A stack of three layers of electrons

Fermions with the Coulomb interaction fill parallel planes, each with density 1/(πr_s²) and a neutralizing background in that plane, with no tunnelling. In Hartree units, we bound the ground-state energy per particle, ε, for d = 20, 40 and 80.

Layer | Height z | Charge | r_s | Flavours | Principal masses
1 | 0 | −1 | 30 | 4 | 2
2 | d | −1 | 40 | 2 | 0.5, 2
3 | 2d | −1 | 30 | 1 | 1

Bounds on ε are rounded outwards (lower ones down, upper ones up). Gaps and the trial's gain come from the printed numbers.

A layer with ν flavours has kinetic energy at least t = 1/(ν m r_s²), and its Fermi sea has the exchange energy −8/(3π√ν r_s), with m the masses' geometric mean and exchange reduced by the ellipse. From above, each layer is independently a sea, a polarized sea or a crystal (a polarized determinant of Gaussians on a triangular lattice). Let x be its share of the particles.

Layer | Share x | t | Exchange | Best state | Kinetic | Potential
1 | 16/41 | 0.000139 | −0.0141 | crystal | 0.00212 | −0.03502
2 | 9/41 | 0.000312 | −0.0146 | crystal | 0.00216 | −0.02569
3 | 16/41 | 0.00111 | −0.0283 | crystal | 0.00308 | −0.03426
So Σxt = 0.00056 and ε ≤ −0.0301.

From below (Onsager, Lieb–Narnhofer), smear each charge of layer i, and its background, over a ball of radius Rᵢ, and let zᵢⱼ be the layers' distances. By Newton's theorem that can only lower repulsion. The smeared energy is positive, once the self-energies 3x/(5R) are added. A sheet's potential is −2πn|z|, so unsmearing the backgrounds costs xᵢ⟨|zᵢⱼ + h − h′| − zᵢⱼ⟩/r_s,j² for each ordered pair of layers, h and h′ being heights in their balls. Within a layer that's 18xR/(35r_s²). For hollow shells 3/5 and 18/35 become 1/2 and 2/3.

d = 20 | 1 | 2 | 3
R | 28 | 26 | 28
R/r_s | 0.93 | 0.65 | 0.93
self-energy | 0.00836 | 0.00507 | 0.00836
own background | 0.00624 | 0.00183 | 0.00624
The overlap 1–2 (28 + 26 > 20) costs 0.00097, 2–3 (26 + 28 > 20) costs 0.00097 and 1–3 (28 + 28 > 40) costs 0.00005. So ε ≥ 0.00056 − 0.02179 − 0.01431 − 0.00199, which certifies −0.0376.

d = 40 | 1 | 2 | 3
R | 31 | 35 | 31
R/r_s | 1.0 | 0.88 | 1.0
self-energy | 0.00755 | 0.00376 | 0.00755
own background | 0.00691 | 0.00247 | 0.00691
The overlap 1–2 (31 + 35 > 40) costs 0.00014 and 2–3 (35 + 31 > 40) costs 0.00014. So ε ≥ 0.00056 − 0.01886 − 0.01629 − 0.00028, which certifies −0.0349.

d = 80 | 1 | 2 | 3
R | 32 | 43 | 32
R/r_s | 1.1 | 1.1 | 1.1
self-energy | 0.00732 | 0.00306 | 0.00732
own background | 0.00714 | 0.00303 | 0.00714
No two layers' balls overlap. So ε ≥ 0.00056 − 0.01770 − 0.01731, which certifies −0.0345.

ε ≥ | d = 20 | d = 40 | d = 80
equal shells | −0.0393 (R = 22) | −0.0363 (R = 26) | −0.0361 (R = 27)
unequal shells | −0.0392 | −0.0363 | −0.0359
unequal balls | −0.0376 | −0.0349 | −0.0345
best gap/0.0307, the trial's gain over Σxt | 24% | 16% | 14%